Tangent bounds for a 3D quantum dot with 17 electrons (10 up, 7 down) at coupling 1/4

In the 3D continuum and in oscillator units, 17 electrons (10 up, 7 down) have H = Σ (pᵢ² + rᵢ²)/2 + Σ 1/(4rᵢⱼ), with 136 pairs. Bound the lowest energy E.

Final and intermediate bounds are rounded outwards (lower ones down, upper ones up), with their coefficients rounded in the safe direction. Gaps come from the printed bounds.

1. No repulsion. The shells hold 1, 3, 6 up and 1, 3, 3 down, with 24 quanta in all, so E ≥ 24 + 51/2 = 49.5.

2. One tangent. 1/r is convex in r², so 1/r ≥ 3/(2d) − r²/(2d³) for any d > 0, which leaves a solvable oscillator. The sum of rᵢⱼ² is the particle number times the sum of squared distances from the centre of mass, so only the relative modes soften, to a frequency Ω. Here Ω² = 1 − 4.25/d³ and the constant is 51/d. Filling shells, the relative modes give at least 48Ω. At and near the optimized d:
d = 2.4: Ω = √(1 − 4.25/2.4³) ≥ 0.8322 and E ≥ 3/2 + 48·0.8322 + 51/2.4 ≥ 62.69
d = 2.6: Ω = √(1 − 4.25/2.6³) ≥ 0.8707 and E ≥ 3/2 + 48·0.8707 + 51/2.6 ≥ 62.90
d = 3.3: Ω = √(1 − 4.25/3.3³) ≥ 0.9390 and E ≥ 3/2 + 48·0.9390 + 51/3.3 ≥ 62.02

3. Onsager's smearing. Smear each electron over a ball of radius 0.39R, which can only lower the repulsion, and add an opposite ball of charge 17 and radius R at their centre of mass. The field's energy is positive, a ball's own is 0.6Q²/radius, and the big one's potential at a distance s is at least 17(3R² − s²)/(2R³). So Σ 1/rᵢⱼ ≥ C/R − Σ rᵢⱼ²/(2R³), with C = 1.5·17² − 0.3·17²·0.39² − 0.6·17² − 0.6·17/0.39 ≥ 220.7, where step 2 had 204.
R = 2.5: Ω = √(1 − 4.25/2.5³) ≥ 0.8532 and E ≥ 3/2 + 48·0.8532 + 55.175/2.5 ≥ 64.52

4. A determinant. Fill the unit oscillator's orbitals, labelled by Cartesian quanta: (0,0,0) (1,0,0) (0,1,0) (0,0,1) (2,0,0) (1,1,0) (1,0,1) (0,2,0) (0,1,1) (0,0,2) for spin up; (0,0,0) (1,0,0) (0,1,0) (0,0,1) (1,1,0) (1,0,1) (0,1,1) for spin down. The pair distribution follows from the form factors ⟨a|e^(ik·r)|b⟩, quoted without e^(−x/2), where x = k²/2. Each mode contributes the Laguerre polynomial Lₙ(y) on the diagonal, and the squared modulus (m!/n!)y^(n−m)[Lₘ^(n−m)(y)]² between m < n quanta, with y half the square of that component of k.
Averaged over directions, the square of the diagonal form factors' sum is 289 − 272x + 87.8x² − 11.2x³ + 209x⁴/420.
Exchange removes the sum of all squared moduli, 10 + 5x² − x³ + x⁴/4 (spin up) and 7 + 2.2x² − 2x³/35 + x⁴/21 (spin down).
Halving the rest, Σ⟨e^(ik·rᵢⱼ)⟩ = (136 − 136x + 40.3x² − 71x³/14 + x⁴/10)e^(−x). By Fourier transformation, xʲe^(−x) adds to ⟨rˢ⟩ the Gaussian's value times (−s/2)(1 − s/2)…(j − 1 − s/2).
In Σ⟨1/rᵢⱼ⟩ the powers of x count as 1, 1/2, 3/4, 15/8, … times √(2/π), which gives (136 − 68 + 30.225 − 1065/112 + 21/32)·√(2/π) ≤ 71.309.
No particle can lose a quantum, so the centre of mass is in its ground state, and the relative motion has the oscillator energy 24 + 24 = 48, half of it kinetic.

5. The upper bound. Stretching only the relative coordinates by t gives ⟨H⟩ ≤ 3/2 + 24/t² + 24t² + 17.828/t. At t = 1.09, E ≤ 66.58.

Result: 64.52 ≤ E ≤ 66.58. Relative to the trial energy's rise above step 1, 17.08, the gaps are 21.5% (one tangent) and 12.1% (Onsager). The trial state's pairs have an rms distance of 1.09·√(17·48/136) ≈ 2.67 and a mean 1/r of 0.481, where step 2's tangent at d = 2.6 credits them with 0.374.

The smearing and the same determinant at other couplings, with gaps relative to the upper bound's rise above 99/2:
Coupling 0.05: 52.5988 ≤ 3/2 + 48·√(1 − 0.85/2.4³) + 11.035/2.4 ≤ E ≤ 3/2 + 24(1.02² + 1/1.02²) + 3.56545/1.02 ≤ 53.0332, a gap of 12.3%
Coupling 0.15: 58.653 ≤ 3/2 + 48·√(1 − 2.55/2.47³) + 33.105/2.47 ≤ E ≤ 3/2 + 24(1.05² + 1/1.05²) + 10.69635/1.05 ≤ 59.916, a gap of 12.1%
Coupling 0.375: 71.650 ≤ 3/2 + 48·√(1 − 6.375/2.6³) + 82.7625/2.6 ≤ E ≤ 3/2 + 24(1.13² + 1/1.13²) + 26.740875/1.13 ≤ 74.606, a gap of 11.8%
Coupling 0.625: 85.242 ≤ 3/2 + 48·√(1 − 10.625/2.8³) + 137.9375/2.8 ≤ E ≤ 3/2 + 24(1.2² + 1/1.2²) + 44.568125/1.2 ≤ 89.867, a gap of 11.5%
Coupling 1.25: 116.23 ≤ 3/2 + 48·√(1 − 21.25/3.14³) + 275.875/3.14 ≤ E ≤ 3/2 + 24(1.37² + 1/1.37²) + 89.13625/1.37 ≤ 124.40, a gap of 10.9%